Intermediate Hamiltonians for a donor with a Gaussian central cell

In the continuum in three dimensions, H = −½∇² + V(r) in atomic units, with V(r) = −1/r − 8e^(−4r²). Bound the lowest level E with ℓ = 0 and with ℓ = 1, by splitting off a solvable Coulomb Hamiltonian H₀ and projecting the rest on N functions. Errors, in brackets, are relative to the binding energy.

Bounds are rounded outwards (lower ones down, upper ones up), and the Sturmians' κ and Z in the safe direction. Errors come from the printed numbers.

Write H = H₀ + W with W > 0. By Cauchy–Schwarz, W ≥ Σ|i⟩(B⁻¹)ᵢⱼ⟨j| for any N functions, where Bᵢⱼ = ⟨i|1/W|j⟩. Bazley takes H₀'s lowest eigenstates, so the levels are bounded below by those of an N×N matrix, but capped at the first level of H₀ that is left out. Ritz's upper bound uses ⟨i|W|j⟩ in place of B⁻¹. Integrals and eigenvalues are enclosed in interval arithmetic, and errors are measured from the middle of a validated node count's interval. The tables give that matrix's lowest eigenvalue, the cap, and the resulting bounds.

For ℓ = 0, −2.402259 < E < −2.402258, and the next level is between −0.2000 and −0.1999. The base potential −2.8/r leaves W = 1.8/r − 8e^(−4r²). H₀'s levels begin −3.92, −0.98 and −98/225, and its first two reduced radial functions are r e^(−14r/5) and (1 − 7r/5)r e^(−7r/5). In the first, ⟨1/W⟩ ≈ 1.459815, whose inverse 0.685018 replaces ⟨W⟩ ≈ 1.65931. For N = 2, with normalized functions, B ≈ [[1.459815, 0.1877765], [0.1877765, 1.277061]] and B⁻¹ ≈ [[0.698224, −0.102665], [−0.102665, 0.798144]].
N | matrix's lowest | cap | lower | Ritz | lower, next level
1 | −3.235 | −0.98 | −3.24 (35%) | −2.26 (5.9%) | −0.980 (390%)
2 | −3.225 | −98/225 | −3.23 (34%) | −2.26 (5.9%) | −0.436 (118%)
3 | −3.222 | −0.245 | −3.23 (34%) | −2.26 (5.9%) | −0.245 (23%)
4 | −3.221 | −0.1568 | −3.23 (34%) | −2.26 (5.9%) | −0.217 (8.5%)
6 | −3.220 | −0.08 | −3.22 (34%) | −2.27 (5.5%) | −0.217 (8.5%)

The deeper base −16/r, tuned for N = 6, has the levels −128, −32 and −128/9. In its lowest state, ⟨1/W⟩ ≈ 0.00665062, whose inverse 150.362 replaces ⟨W⟩ ≈ 232.355. For N = 2, with normalized functions, B ≈ [[0.00665062, −0.00264257], [−0.00264257, 0.0276985]] and B⁻¹ ≈ [[156.286, 14.9105], [14.9105, 37.5256]].
N | matrix's lowest | cap | lower | Ritz | lower, next level
1 | 22.36 | −32 | −32.0 (1230%) | 105 (4470%) | −32.0 (15900%)
2 | −1.851 | −128/9 | −14.3 (495%) | −0.43 (82%) | −14.3 (7050%)
3 | −2.645 | −8 | −8.00 (233%) | −2.24 (6.8%) | −8.00 (3900%)
4 | −2.651 | −5.12 | −5.12 (113%) | −2.26 (5.9%) | −5.12 (2460%)
6 | −2.651 | −128/49 | −2.66 (11%) | −2.26 (5.9%) | −2.62 (1210%)
The cap sets the lower bound on E at N = 1, 2, 3 and 4.

Bound Coulomb states are not complete, but the Sturmians Sₙ, which are r e^(−κr) times Laguerre polynomials orthonormal in the weight 1/r, are. With a base −Z/r, they make H₀ + ½κ² diagonal, with entries κ(n + 1) − Z for n = 0, 1, …. Projecting W on Sₙ/r then proves E ≥ −½κ² if that diagonal plus B⁻¹ is positive, and no omitted entry is negative. Any Z ≥ 2.8 keeps W positive, and Z is taken about as large as the omitted entries allow. The Ritz column uses its own κ, at which −½κ² is its result. For N = 1, κ = 2.252 and Z = 4.5 give the entries −2.248 and 0.004, and B⁻¹ ≈ 2.24841 lifts the first to 0.00041. For N = 2, κ = 2.212 and Z = 6.6 give the entries −4.388, −2.176 and 0.036. Then B ≈ [[0.22723045, 0.012838371], [0.012838371, 0.19586552]], and the sum [[0.0291770, −0.289532], [−0.289532, 2.94852]] has determinant 0.0022.
N | κ | Z | lower | Sturmian Ritz | time
1 | 2.252 | 4.5 | −2.54 (5.7%) | −2.25 (6.3%) | 0.1 s
2 | 2.212 | 6.6 | −2.447 (1.9%) | −2.339 (2.6%) | 0.3 s
3 | 2.1978 | 8.7 | −2.416 (0.57%) | −2.347 (2.3%) | 0.5 s
4 | 2.1934 | 10.9 | −2.4056 (0.14%) | −2.374 (1.2%) | 0.7 s
6 | 2.19216 | 15 | −2.40279 (0.022%) | −2.4003 (0.082%) | 1.2 s
From below, one Sturmian beats the best result with six bound states.

For ℓ = 1, −0.1312849 < E < −0.1312848, and the next level is between −0.05774 and −0.05773. With the base −2.8/r, H₀'s levels begin −0.98, −98/225 and −0.245, and its first two reduced radial functions are r²e^(−7r/5) and (1 − 7r/15)r²e^(−14r/15). In the first, ⟨1/W⟩ ≈ 1.06232, whose inverse 0.941336 replaces ⟨W⟩ ≈ 1.08048. For N = 2, with normalized functions, B ≈ [[1.062320, −0.3115535], [−0.3115535, 2.502456]] and B⁻¹ ≈ [[0.977009, 0.121637], [0.121637, 0.414751]].
N | matrix's lowest | cap | lower | Ritz | lower, next level
1 | −0.0387 | −98/225 | −0.436 (232%) | 0.101 (177%) | −0.436 (655%)
2 | −0.13386 | −0.245 | −0.245 (87%) | −0.1255 (4.4%) | −0.245 (324%)
3 | −0.13583 | −0.1568 | −0.157 (20%) | −0.13100 (0.22%) | −0.1568 (172%)
4 | −0.13583 | −49/450 | −0.1359 (3.5%) | −0.13100 (0.22%) | −0.1089 (89%)
6 | −0.13583 | −49/800 | −0.1359 (3.5%) | −0.13100 (0.22%) | −0.0613 (6.2%)
The cap sets the lower bound on E at N = 1, 2 and 3.

The deeper base −4.1/r, tuned for N = 6, has the levels −2.10125, −1681/1800 and −0.5253125. In its lowest state, ⟨1/W⟩ ≈ 0.4235806, whose inverse 2.36083 replaces ⟨W⟩ ≈ 2.60712. For N = 2, with normalized functions, B ≈ [[0.423581, −0.124060], [−0.124060, 0.991238]] and B⁻¹ ≈ [[2.45066, 0.306716], [0.306716, 1.04723]].
N | matrix's lowest | cap | lower | Ritz | lower, next level
1 | 0.2596 | −1681/1800 | −0.934 (611%) | 0.506 (485%) | −0.934 (1520%)
2 | −0.0973 | −0.5253125 | −0.526 (301%) | −0.077 (41%) | −0.526 (811%)
3 | −0.13026 | −0.3362 | −0.337 (157%) | −0.1289 (1.8%) | −0.337 (484%)
4 | −0.131570 | −1681/7200 | −0.234 (78%) | −0.131206 (0.060%) | −0.234 (305%)
6 | −0.131577 | −0.131328 | −0.13158 (0.22%) | −0.131229 (0.043%) | −0.1314 (128%)
The cap sets the lower bound on E at N = 1, 2, 3 and 4.

With Sturmians, the entries are κ(n + 2) − Z. For N = 1, κ = 0.934 and Z = 2.8 give the entries −0.932 and 0.002, and B⁻¹ ≈ 1.44746 lifts the first to 0.52. For N = 2, κ = 0.7 and Z = 2.8 give the entries −1.4, −0.7 and 0. Then B ≈ [[0.6090431, 0.08865776], [0.08865776, 0.7033765]], and the sum [[0.272610, −0.210826], [−0.210826, 0.748287]] has determinant 0.16.
N | κ | Z | lower | Sturmian Ritz | time
1 | 0.934 | 2.8 | −0.437 (233%) | −0.1285 (2.1%) | 0.1 s
2 | 0.7 | 2.8 | −0.245 (87%) | −0.1288 (1.9%) | 0.3 s
3 | 0.56 | 2.8 | −0.157 (20%) | −0.1291 (1.7%) | 0.6 s
4 | 0.522 | 3.13 | −0.1363 (3.8%) | −0.1294 (1.4%) | 0.7 s
6 | 0.5145 | 4.1 | −0.1324 (0.85%) | −0.1299 (1.1%) | 1.2 s
From below, these Sturmians don't beat the best result with six bound states.